Stretching zero-point energy of trans-crotonaldehyde

Consider the 6 bonds to hydrogen of trans-crotonaldehyde (SMILES C/C=C/C=O), with the dihedral O–C–C–C near 180°, leaving out all other motion: 1 is C–H (1.124 Å, a = 2.01 Å⁻¹); 2 is C–H (1.096 Å, a = 1.91 Å⁻¹); 3 is C–H (1.099 Å, a = 1.93 Å⁻¹); 4 is C–H (1.100 Å, a = 1.93 Å⁻¹); 5 and 6 are C–H (1.104 Å, a = 1.94 Å⁻¹). With Δrᵢ a bond's extension and aᵢ its Morse parameter, let xᵢ = aᵢΔrᵢ ∈ ℝ, pᵢ = −i∂/∂xᵢ and yᵢ = 1 − exp(−xᵢ). Wilson's kinetic matrix and B3LYP/def2-SVP force constants, rounded and without couplings under 0.4%, give symmetric matrices g and f. In cm⁻¹, H = p·gp + y·fy, with

p·gp = 73.3p₁² + 66.1p₂² + 67.5(p₃² + p₄²) + 68.2(p₅² + p₆²) − 3.3(p₄p₅ + p₄p₆) − 2.9p₅p₆,
y·fy = 28200y₁² + 38100y₂² + 36300y₃² + 36200y₄² + 34700(y₅² + y₆²) + 510y₅y₆.

Bound its lowest eigenvalue E. All claims are about this model, not about experiment.

Bounds, including any figure marked "at least", are rounded outwards (lower ones down, upper ones up); within lower bounds, ε and d·η/2 are rounded up, and the bonds' energies down. The percentages below come from the printed numbers.

Uncoupled, each bond would be a Morse oscillator with energy √(gᵢᵢfᵢᵢ) − gᵢᵢ/4, in all 1419.4024 + 1570.4249 + 1548.4524 + 1546.2949 + 2·1521.3063 = 9127.1872. Since |2gᵢⱼpᵢpⱼ| ≤ ε(gᵢᵢpᵢ² + gⱼⱼpⱼ²) for ε = |gᵢⱼ|/√(gᵢᵢgⱼⱼ), and likewise for f, paying for the cross terms leaves the shares (1, 1, 1, 0.95, 0.953, 0.953) of the gᵢᵢ and (1, 1, 1, 1, 0.992, 0.992) of the fᵢᵢ. So E ≥ 1419.4 + 1570.42 + 1548.45 + 1507.55 + 2·1479.5 = 9004.82, and with one quantum in bond 1 the next level is at least 11733.67.

Completing a square with any vector field F(x) gives p·gp ≥ div F − F·g⁻¹F. Take F = N(y − η) for a matrix N with diagonal d, so that div F = Σdᵢ(1 − yᵢ), and put η = f⁻¹d/2. What remains is a quadratic form, and

E ≥ tr N − d·η/2 whenever f − Nᵀg⁻¹N ⪰ 0.

For N = diag(1437.7, 1586.9, 1565.3, 1524.9, 1508.2, 1508.2) that matrix has the pivots 1.07, 2.40, 1.27, 1710, 895, 8.54, and E ≥ 9131.2 − 100.32. The choice N = √(gf) makes the matrix vanish. Its trace is half the sum of the harmonic frequencies 2875.5, 3025.7, 3097.8, 3130.7, 3154.7, 3173.9, which before their rounding is at least 9229.1052. It has d = (1437.73, 1586.95, 1565.33, 1562.94, 1538.08, 1538.08) and η = (0.0255, 0.0208, 0.0216, 0.0216, 0.0220, 0.0220), whose unrounded values give d·η/2 ≤ 102.4342.

From above, take the product of exp(−bᵢ(1 − mᵢ)xᵢ + bᵢyᵢ), with b = (19.61, 24.01, 23.19, 23.16, 22.56, 22.56) and means ⟨y⟩ = m = (0.0255, 0.0208, 0.0216, 0.0216, 0.022, 0.022). Its energy is 4512.671 (kinetic) + 4512.282 (variances) + 102.483 (m·fm). Ritz's method multiplies it by polynomials in y. Each distance below is to the best opposite bound, 9126.676923 or 9126.676925, relative to the anharmonic correction 102.4342.

method | bound | distance | time
N diagonal | ≥ 9030.88 | 94% | 30 ms
N on bonds that meet (12 entries) | ≥ 9126.6710 | 0.0058% | 20 ms
N full (36 entries) | ≥ 9126.6710 | 0.0058% | 8 ms
degree 0 (1 function) | ≤ 9127.44 | 0.74% | 30 ms
degree 2 (28 functions) | ≤ 9126.689 | 0.012% | 40 ms
degree 4 (210 functions) | ≤ 9126.676942 | 1.9×10⁻⁵% | 50 ms
degree 6 (924 functions) | ≤ 9126.676925 | 2.0×10⁻⁶% | 70 ms

Temple's inequality, with the variance 0.001161 at degree 6 and the next level's bound 11733.67, gives E ≥ 9126.676923. That beats the full N. So 9126.676923 ≤ E ≤ 9126.676925 for trans-crotonaldehyde, and the uncoupled value is too high by at least 0.51.

Forcing some entries of N to zero, and maximizing its trace again, shows what the 5 kinds of pair with the largest |NᵢⱼNⱼᵢ| are worth; the loss is the fall in the lower bound. Couplings are relative to the geometric mean of the diagonal, and the correlation of the y's is the Ritz state's.

pairs | bonds | in g | in f | correlation | loss
(4,5) (4,6) | C–H, C–H | −0.024 | 0 | −0.012 | 53
(5,6) | C–H, C–H | −0.021 | 0.007 | −0.014 | 21
(1,2) | C–H, C–H | 0 | 0 | 0.000 | <0.3
(1,3) | C–H, C–H | 0 | 0 | 0.000 | <0.3
(1,4) | C–H, C–H | 0 | 0 | 0.000 | <0.3

For other masses, recalculate the full N, and the Ritz value at degree 6 with b and m adapted to the new g. A deuteron on bond 1 makes g₁₁ = 39.54 and 8753.3326 ≤ E ≤ 8753.3385. A deuteron on bond 2 makes g₂₂ = 35.61 and 8712.1360 ≤ E ≤ 8712.1418. A deuteron on bond 3 makes g₃₃ = 36.37 and 8718.1392 ≤ E ≤ 8718.1451. A deuteron on bond 4 makes g₄₄ = 36.37 and 8718.4482 ≤ E ≤ 8718.4552. A deuteron on bond 5 makes g₅₅ = 36.75 and 8725.1221 ≤ E ≤ 8725.1289. In this model deuterium therefore prefers bond 2 (C–H), by at least 5.9 cm⁻¹.

Gaps and ratios use the printed bounds unless stated. Intermediate decimals and uncertified values are each rounded from full precision. The final lower bound is from Temple's inequality.